Weighted clusters for the spin-1/2 Heisenberg model on a bond-depleted triangular lattice, J = (1, 1, 1, 1)

Spins 1/2 sit on an infinite triangular lattice with 2/9 of its bonds removed. Its 2D cell has three sites (A1, A2, B), and A1(1,0) is A1 shifted by (1,0) cells. Each cell's seven bonds form four symmetry classes:
class 1, J₁ = 1: A1–A1(1,0), A2–A2(1,0) (making chains)
class 2, J₂ = 1: A1–A2(0,−1) (making dimers)
class 3, J₃ = 1: A1–B(−1,0), A2–B(1,0) (making three-site paths)
class 4, J₄ = 1: A1–B, A2–B (making three-site paths)
H = Σ J Sᵢ·Sⱼ counts each bond once, with ħ = 1. Bound the ground-state energy per site, e.

Bounds are rounded outwards (lower ones down, upper ones up), and a tiny safety margin can shift even round values. Unless stated otherwise, gaps and percentages come from the printed numbers.

Let c₁, c₂, c₃, c₄ be the means of ⟨S·S⟩ over each class. Then e = (2/3)c₁ + (1/3)c₂ + (2/3)c₃ + (2/3)c₄. Adding angular momenta shows c₂ ≥ −3/4 on a bond and c₁ + c₃ + c₄ ≥ −3/4 on a triangle (A1, B, A1(1,0)). Multiplying by 1/3 and 2/3 and summing gives e ≥ −0.7500.

Any state bounds e from above. These repeat a unit along the given cell vectors, perhaps with commuting or disjoint gates on top, so that interval arithmetic can evaluate them on the infinite lattice.
optimized unit | repeated by | e ≤
twelve unentangled spins | (2,0) (1,−2) | −0.3333
twelve spins with 28 commuting gates exp(−iθSᶻSᶻ), one a bond, in local axes | (2,0) (1,−2) | −0.4646
one 12-site cluster | (3,−1) (1,1) | −0.4498
two 12-site clusters joined by six 4-site gates | (4,0) (1,−2) | −0.4880

For Anderson's cluster bound, spread one cell's total couplings, 2 for c₁, 1 for c₂, 2 for c₃ and 2 for c₄, over the matching terms in a cluster, to make an operator W. Averaged over its symmetry copies, ⟨W⟩ = 3e in the ground state, so e ≥ λ/3 for its lowest eigenvalue λ. The weights can be tuned, and other terms added with weights that cancel over equivalent places, since neither changes that average. These are five of 46 clusters tried with tuned weights, each the best trade-off of bound and simplicity in its size range, except III, picked as a weaker contrast:
I, A1 with its five neighbours: A1, B(−1,0), A1(−1,0), B, A1(1,0), A2(0,−1)
II, A1 with its five neighbours and two further sites: A1, B(−1,0), A1(−1,0), B, A1(1,0), A2(0,−1), A2(−1,0), A2
III, a class-2 bond with its eight neighbours: A1, A2(0,−1), A1(1,0), A2(−1,−1), B, B(0,−1), A1(−1,0), A2(1,−1), B(−1,0), B(1,−1)
IV, B with its four neighbours and six further sites: B, A1, A2, A1(1,0), A2(−1,0), B(1,0), B(−1,0), A1(−1,0), A2(1,0), A1(0,1), A2(0,−1)
V, B with its four neighbours and eight further sites: B, A1, A2, A1(1,0), A2(−1,0), B(1,0), B(−1,0), A1(−1,0), A2(1,0), A1(0,1), A2(0,−1), A1(−1,1), A2(1,−1)

The table has certified lower bounds on e, with the number of free weights in brackets. The gap is from a row's best bound to the best trial state's energy, relative to that energy's magnitude, 0.4880.
cluster | sites | bonds by class | equal weights | tuned weights | added pair terms | added four-site terms | gap | seconds
I | 6 | 2+1+2+2 | −0.7501 | −0.5941 (3) | none free | none free | 22% | <0.1
II | 8 | 3+1+3+4 | −0.7328 | −0.5858 (7) | −0.5840 (10) | −0.5769 (34) | 18% | 0.3
III | 10 | 4+3+4+4 | −0.6324 | −0.5925 (4) | −0.5897 (6) | −0.5871 (24) | 20% | 0.5
IV | 11 | 4+2+4+6 | −0.6651 | −0.5758 (4) | −0.5752 (6) | −0.5723 (24) | 17% | 0.7
V | 13 | 6+4+4+6 | −0.6719 | −0.5705 (6) | −0.5647 (13) | not run | 16% | 2
On V, tuned weights close 55% of the gap from −0.6719 and added pair terms 3.2%. The 8 sites of II beat the 10 of III by 0.0102.

Number the sites of V from 1 to 13. Each row's terms share its weight evenly.
for | terms | equal weight | mean in a ground state of that W | tuned weight
c₁ | 2–4, 3–5 | 2/3 | 0.012 | 1.18
c₁ | 2–8, 3–9 | 2/3 | −0.392 | 0.77
c₁ | 10–12, 11–13 | 2/3 | −0.701 | 0.05
c₂ | 2–11, 3–10 | 0.5 | −0.128 | 0.83
c₂ | 4–13, 5–12 | 0.5 | −0.139 | 0.17
c₃ | 1–4, 1–5 | 1 | −0.345 | 1.03
c₃ | 2–7, 3–6 | 1 | −0.400 | 0.97
c₄ | 1–2, 1–3 | 2/3 | −0.224 | 1.46
c₄ | 4–6, 5–7 | 2/3 | −0.502 | 0.12
c₄ | 6–9, 7–8 | 2/3 | 0.103 | 0.42
Equal weights let c₁ be −0.701 on 10–12 but 0.012 on the equivalent 2–4. Tuning gives these two terms the weights 0.025 and 0.59, and both means become −0.124 in a mixture of the tuned W's lowest states. For total Sᶻ = 1/2, 3/2, 5/2, 7/2, 9/2, W's lowest levels are −1.7118, −1.7118, −1.7071, −1.6158, −1.4134, and no other sector goes below the least of them. With these rounded weights, interval Cholesky factorization proves W ≥ −1.7119, so e ≥ −0.5707. The table's −0.5705 comes from a separate certificate, with the weights tuned to seven decimals.

That optimum still tells apart operators that the lattice makes equivalent. Added terms equalize the sets (a), (b) and (c) in turn, each the best of up to four tried, using three of the seven further free weights.
set | added terms | mean just before its turn | weight
(a) | S·S on 2–12, 3–13 | −0.049 | 0.11
(a) | S·S on 4–10, 5–11 | −0.125 | −0.11
(b) | S·S on 1–10, 1–11 | 0.099 | −0.12
(b) | S·S on 6–13, 7–12 | 0.159 | 0.12
(c) | S·S on 1–12, 1–13 | 0.127 | −0.14
(c) | S·S on 6–10, 7–11 | 0.174 | 0.14
The ten earlier weights are now 1.19, 0.73, 0.08, 0.85, 0.15, 1.02, 0.98, 1.41, 0.2, 0.39. With this rounding, W ≥ −1.7005, so e ≥ −0.5669, a gain of 0.0038. With unrounded weights, the three steps bring 39.4%, 31.2% and 29.4% of the gain. The table's −0.5647 comes from a separate certificate, with all 13 free weights tuned to seven decimals.

The best lower bound is the table's entry for V with added pair terms, whose certificate isn't printed. So −0.5647 ≤ e ≤ −0.4880, which is 0.1547 to 0.2314 below the unentangled state's −0.3333. Diagonalizing 18 sites with periods (4,−1) (2,1) gives an uncertified −0.5433.
uncertified mean | optimum of cluster V | best trial state | difference × coefficient in e
c₁ | −0.1267 | −0.0738 | 0.0353
c₂ | −0.4526 | −0.3972 | 0.0185
c₃ | −0.2913 | −0.2262 | 0.0434
c₄ | −0.2028 | −0.2334 | −0.0204
The last column adds up to 0.0768, which differs from cluster V's gap of 0.0767 owing to rounding.

Retuning cluster V, without added terms, at other values of J₃ gives these bounds, beside its uncertified means:
J₃ | e ≥ | c₁ | c₂ | c₃ | c₄
0.25 | −0.5833 | −0.32 | −0.35 | 0.19 | −0.42
0.5 | −0.5544 | −0.30 | −0.35 | 0.15 | −0.43
0.75 | −0.5416 | −0.21 | −0.43 | −0.04 | −0.36
1.25 | −0.6308 | −0.14 | −0.41 | −0.40 | −0.10
1.5 | −0.7017 | −0.18 | −0.37 | −0.45 | −0.02
2 | −0.8579 | −0.22 | −0.32 | −0.48 | 0.05
Used as a trial state at another J₃, the original ground state has energy e + ((2/3)c₃)(J₃ − 1), which can't be below that row's bound. Since e ≤ −0.4880, J₃ = 2 gives c₃ ≥ (−0.8579 + 0.4880)/(2/3) ≥ −0.555 and J₃ = 0.25 gives c₃ ≤ (−0.5833 + 0.4880)/(−0.5) ≤ 0.191.